Two bosons in a tilted box with two barriers, in one dimension

Two bosons (ħ = m = 1) move in the continuum between hard walls at x = ±4, in the potential v(x) = 0.5χ[−1.75, −1.25] + 0.05x + 0.5χ[1.25, 1.75], where χ is 1 on its interval and 0 elsewhere. They have the Rydberg-dressed repulsion w(r) = 0.5/[1 + (r/2)⁶]. E is the lowest level, and E′ the second level.

Bounds, including those on one-particle levels, are rounded outwards (lower ones down, upper ones up). Tabulated gaps come from the printed numbers.

The lowest one-particle levels are:
orbital | free wavenumber | energy to first order in v | certified at least
1 | (1/8)π | 0.077 + 0.086 | 0.136
2 | (1/4)π | 0.308 + 0.106 | 0.398
3 | (3/8)π | 0.694 + 0.008 | 0.717
4 | (1/2)π | 1.234 + 0.063 | 1.300
Dropping w gives E ≥ 2 × 0.136 = 0.272.

A preliminary trial state gives E ≤ 0.55. Bazley's inequality w ≥ P[P(w + c)⁻¹P]⁻¹P − c holds for any projection P and shift c > 0. If P keeps the orbital products with energy under the cutoff 0.55 + c, all others stay at or above 0.55, and a finite matrix gives the bound. For the orbitals (1,1) alone, ⟨w⟩ ≈ 0.347 would become 1/2.194 − 0.2 ≈ 0.256 at c = 0.2. The cutoff 0.75 keeps (1,1) and (1,2), where 1/(w + 0.2) ≈ [[2.194, −0.175], [−0.175, 2.047]]. From unrounded entries and orbital energies, H becomes [[0.5315, 0.0392], [0.0392, 0.8265]], which gives 0.526. The final trial state's main configurations in the first eight orbitals have these uncertified weights.
orbitals | energy | in that matrix's lowest state | in the final trial state
(1,1) | 2 × 0.136 = 0.272 | 0.9832 | 0.8466
(2,2) | 2 × 0.398 = 0.796 | left out | 0.0831
(1,3) | 0.136 + 0.717 = 0.853 | left out | 0.0513
(1,2) | 0.136 + 0.398 = 0.534 | 0.0168 | 0.0165
(1,4) | 0.136 + 1.300 = 1.436 | left out | 0.0009
(3,3) | 2 × 0.717 = 1.434 | left out | 0.0007
(2,3) | 0.398 + 0.717 = 1.115 | left out | 0.0005
all others | – | under 0.0005 | 0.0004

Rayleigh–Ritz gives upper bounds, and gaps are relative to w's effect, 0.278.
c | cutoff | states | lower | upper | gap | time
0.2 | 0.75 | 2 | 0.526 | 0.618 | 33% | 30 ms
1 | 1.55 | 7 | 0.5488 | 0.5510 | 0.79% | 30 ms
3 | 3.55 | 17 | 0.54977 | 0.55025 | 0.17% | 30 ms
10 | 10.55 | 51 | 0.549906 | 0.549922 | 0.0058% | 40 ms
So 0.549906 ≤ E ≤ 0.549922. Even without w, the enclosures of the orbital energies would leave a gap of 9.8×10⁻⁶. The trial state has ⟨w⟩ ≈ 0.196 and largest natural occupations 1.819, 0.175, 0.006, under 0.001.

The same method encloses the other states.
state | bound without w | main orbitals and weight | lower | upper | minus E
second level | 0.534 | (1,2), 78% | 0.845972 | 0.845988 | [0.296050, 0.296082]
third level | 0.796 | (2,2), 64% | 1.000031 | 1.000043 | [0.450109, 0.450137]

Other repulsions give:
w | E | E′ − E
0.05/[1 + (r/2)⁶] | [0.30670, 0.30672] | [0.26472, 0.26476]
0.125/[1 + (r/2)⁶] | [0.35571, 0.35573] | [0.26888, 0.26892]
0.25/[1 + (r/2)⁶] | [0.43054, 0.43056] | [0.27636, 0.27640]
0.75/[1 + (r/2)⁶] | [0.62940, 0.62942] | [0.32836, 0.32840]